Randomly cut springs in a harmonic zincblende lattice: the zero-point energy

Atoms of mass 1 (A) and 3 (B) on an infinite zincblende lattice of A and B atoms move in three dimensions. A spring along the unit vector d costs ½K(d·(x_i − x_j))², with K = 4 to first neighbours (2 springs per atom) and K = 1 to second neighbours (6 springs per atom). Independently, with probability 1/2, each spring is removed.
Bound the quantum ground-state energy per atom, e, with ħ = 1.

Bounds and ranges, including those in percent, are rounded outwards (lower ends down, upper ends up). Gaps and other percentages come from the printed bounds.

Let ξ = 1 or 0 be the factor on a spring's stiffness, so that ξ_k = ⟨ξᵏ⟩ = 1/2 for every k ≥ 1. With D the force-constant matrix in mass-weighted coordinates, e = ½ tr √D per atom. This is 3.4444 to 3.4461 if every ξ = 1, and 0 if every ξ = 0. It is jointly concave in the ξ's and, as a trace norm, jointly convex in their square roots. By Jensen's inequality, the uniform crystal with ξ = 1/2 gives e ≤ 2.437, and that with ξ = 1/4 = ⟨√ξ⟩² gives e ≥ 1.722. The latter is also the energy of two pure domains, up to rounding.

At most μ₀ = 3 modes per atom can have ω > 0. The moments μ_k = tr Dᵏ per atom are sums over closed walks on the springs. Staying on one has the weight K(1/m_i + 1/m_j), and stepping to another at the same atom ±K/m times the cosine of their angle. Using one spring j times brings a factor ξ_j:
μ₁ = (56/3)ξ₁ = 28/3
μ₂ = (632/9)ξ₂ + (2780/27)ξ₁² = 1643/27
μ₃ = (8864/27)ξ₃ + (28880/27)ξ₁ξ₂ + (100580/243)ξ₁³ = 234881/486
μ₄ = (135008/81)ξ₄ + (1507520/243)ξ₁ξ₃ + (5329718/2187)ξ₂² + (18947252/2187)ξ₁²ξ₂ + (1912189/2187)ξ₁⁴ ≈ 4131.173

Now 2e sums ω over the modes, and μ_k sums ω²ᵏ. By Hölder's inequality, e ≤ ½√(μ₀μ₁) ≤ 2.646 and e ≥ ½√(μ₁³/μ₂) ≥ 1.827. Polynomials that are nonnegative for ω ≥ 0 and have no odd power beyond ω, summed over the modes, do better:
(ω − 1)²(ω − 3)²(ω² + 8ω + 19) = ω⁶ − 23ω⁴ + 235ω² − 384ω + 171 ≥ 0, so 768e ≤ 171μ₀ + 235μ₁ − 23μ₂ + μ₃, or e ≤ 2.331.
ω(ω − 1.5)²(ω − 3)²(44ω³ + 396ω² + 1251ω + 1458) = 44ω⁸ − 1026ω⁶ + 8322.75ω⁴ − 33716.25ω² + 29524.5ω ≥ 0, so 59049e ≥ 33716.25μ₁ − 8322.75μ₂ + 1026μ₃ − 44μ₄, or e ≥ 2.071.

Such polynomials with n double roots need the moments up to μ_2n, and the best roots are Gauss nodes. The moments are exact, from an expansion in the fluctuations of ξ with the listed number of terms.
n | μ_2n/μ_(2n−1) | terms | e ≥ | e ≤ | gap/upper bound | seconds from n − 1 to n
2 | 8.55 | 12570 | 2.074 | 2.328 | 11% | 0.04
3 | 9.15 | 321054 | 2.161 | 2.284 | 5.4% | 1
In all, 2.161 ≤ e ≤ 2.284.

The random mixture lies 25.4% to 32.7% above two pure domains. At other probabilities, with n = 3:
probability | μ₁ | μ₂ | e ≥ | e ≤ | excess over domains
0.1 | 16.8 | 146.6 | 3.195 | 3.253 | 3.0% to 5.0%
0.25 | 14 | 1327/12 | 2.849 | 2.923 | 10.2% to 13.2%
0.75 | 14/3 | 2591/108 | 1.243 | 1.319 | 44.2% to 53.2%
0.9 | 28/15 | 1087/135 | 0.5359 | 0.5513 | 55.5% to 60.1%